A quantum dot of ten unit cubes in two layers

Layer 1:
A · · ·
B C D E
F G · ·

Layer 2:
· · · ·
· H I ·
· J · ·

Layers are stacked along z, with x to the right and y up the page. Bound the lowest eigenvalue λ of the continuum −∇² in the union of A to J, with ψ = 0 on its surface. Which shared faces matter most to the lower bound?

Bounds are rounded outwards (lower ones down, upper ones up). Gaps and losses come from the printed bounds.

Enlarging the dot lowers λ, so the enclosing 4×3×2 box gives λ ≥ π²(1/16 + 1/9 + 1/4) ≥ 4.180. The ball of the same volume 10, with a radius just under 1.3366, lies lower too (Faber–Krahn), so λ ≥ π²/1.3366² ≥ 5.524. Along a wall-to-wall chord of length ℓ, the kinetic energy is at least π²/ℓ² per unit probability. Summed over the axis-parallel chords through a point, 1/ℓ² is 1/16 + 1/4 + 1/4 = 9/16 in C; 1/4 + 1/4 + 1/4 = 3/4 in G and H; 1/16 + 1/9 + 1 = 169/144 in B; 1/16 + 1/4 + 1 = 21/16 in D; 1/9 + 1/4 + 1 = 49/36 in F; 1/4 + 1/4 + 1 = 3/2 in I and J; and no less in A and E. So λ ≥ 9π²/16 ≥ 5.551.

A plane section, which costs at least its own lowest level (certified separately), can replace two of the chords. Each cube then pays for its section and for the chord normal to it.

normal | sections and their lower bounds | a cheapest cube | λ ≥
x | CGHJ 4.93; ABF 10.96; DI 12.33; E 19.73 | C: 4.93 + π²/16 | 5.54
y | BCDEHI 4.48; FGJ 9.58; A 19.73 | B: 4.48 + π²/9 | 5.57
z | ABCDEFG 4.47; HIJ 9.58 | C: 4.47 + π²/4 | 6.93

The inscribed 2×2×1 box BCFG gives λ ≤ 3π²/2 ≤ 14.81. A better trial state mixes the normalized ground states of four boxes, each extended by zero: u₁ on BCFG (2×2×1, level 14.81), u₂ on CDHI (2×1×2, level 14.81), u₃ on CGHJ (1×2×2, level 14.81) and u₄ on ABF (1×3×1, level 20.84). Where they overlap, (∫uᵢuⱼ, ∫∇uᵢ·∇uⱼ) is (0.114, 0.283) for u₁u₂; (0.360, 2.67) for u₁u₃ and u₂u₃; (0.487, 6.53) for u₁u₄. These are rounded to the safe side, and ψ = 9u₁ + 9u₂ + 10u₃ − u₄ has ∫ψ² ≥ 402.302 and ∫|∇ψ|² ≤ 4790.566, so λ ≤ 11.91.

Hersch's method gives each shared face its own number p, and adds p∫ψ² over that face to the energy on one side and −p∫ψ² on the other, which changes nothing in total. Each cube then separates into intervals with these Robin coefficients at their ends (∞ at walls), and λ is at least the lowest cube's level. The table gives each interval's two coefficients and its ground state, with rounded constants and coordinates measured within the cube, and adds up the exact levels, each rounded down.

cube | x ends: ground state | y | z | level ≥
A | (∞, ∞): sin(πx) | (−3.1, ∞): sinh(3.09(1−y)) | (∞, ∞): sin(πz) | 9.86 − 9.54 + 9.86 = 10.18
B | (∞, −1.4): sinh(1.14x) | (0, 3.1): cos(1.20y) | (∞, ∞): sin(πz) | −1.31 + 1.44 + 9.86 = 9.99
C | (1.4, 1.6): cos(1.54x − 0.74) | (0.7, ∞): sin(1.92(1−y)) | (∞, 0.8): sin(1.96z) | 2.37 + 3.68 + 3.83 = 9.88
D | (−1.6, 3.1): sinh(1.55(1−x) + 0.55) | (∞, ∞): sin(πy) | (∞, 0): sin(πz/2) | −2.42 + 9.86 + 2.46 = 9.90
E | (−3.1, ∞): sinh(3.09(1−x)) | (∞, ∞): sin(πy) | (∞, ∞): sin(πz) | −9.54 + 9.86 + 9.86 = 10.18
F | (∞, −1.7): sinh(1.55x) | (∞, 0): sin(πy/2) | (∞, ∞): sin(πz) | −2.42 + 2.46 + 9.86 = 9.90
G | (1.7, ∞): sin(2.22(1−x)) | (∞, −0.7): sin(0.921y) | (∞, 0.9): sin(1.99z) | 4.94 + 0.84 + 3.97 = 9.75
H | (∞, 1.7): sin(2.22x) | (1.1, ∞): sin(2.06(1−y)) | (−0.8, ∞): sin(0.759(1−z)) | 4.94 + 4.24 + 0.57 = 9.75
I | (−1.7, ∞): sinh(1.55(1−x)) | (∞, ∞): sin(πy) | (0, ∞): cos(πz/2) | −2.42 + 9.86 + 2.46 = 9.90
J | (∞, ∞): sin(πx) | (∞, −1.1): sinh(0.553y) | (−0.9, ∞): sin(0.542(1−z)) | 9.86 − 0.31 + 0.29 = 9.84

Hence λ ≥ 9.75, set by G and H, which beats the planes' 6.93. Subdividing tightens this. Each row below uses the optimal p on its grid for the lower bound, and Rayleigh–Ritz with piecewise triquadratic functions for the upper one. Graded parts grow as 1:3:5 from both ends.

parts per side | numbers p | functions | lower | upper | gap/upper | time
1 | 12 | 25 | 9.86 | 11.16 | 12% | 8 ms
2 equal | 168 | 387 | 10.18 | 10.96 | 7.1% | 30 ms
4 equal | 1632 | 4039 | 10.50 | 10.88 | 3.5% | 0.3 s
4 graded | 1632 | 4039 | 10.59 | 10.86 | 2.5% | 0.3 s
6 graded | 5832 | 14795 | 10.70 | 10.85 | 1.4% | 2.6 s

The undivided cubes give 9.862 with optimal p. Here one face at a time is held at p = 0, a plain Neumann cut, and the others are re-optimized.

face | size of its best p | λ ≥ | loss
F–G | 1.72 | 9.357 | 0.505
H–I | 1.68 | 9.368 | 0.494
C–D | 1.66 | 9.378 | 0.484
B–C | 1.44 | 9.410 | 0.452
C–G | 0.72 | 9.523 | 0.339
C–H | 0.71 | 9.532 | 0.330
H–J | 1.01 | 9.611 | 0.251
G–J | 1.00 | 9.617 | 0.245
A–B | 3.15 | 9.756 | 0.106
D–E | 3.15 | 9.834 | 0.028
D–I | 0.07 | 9.862 | <0.001
B–F | 0.01 | 9.862 | <0.001

The largest p, 3.15 at A–B (tied with one other), isn't the most needed: its two cubes hold 5.6% of the best trial state, and those of F–G hold 23%.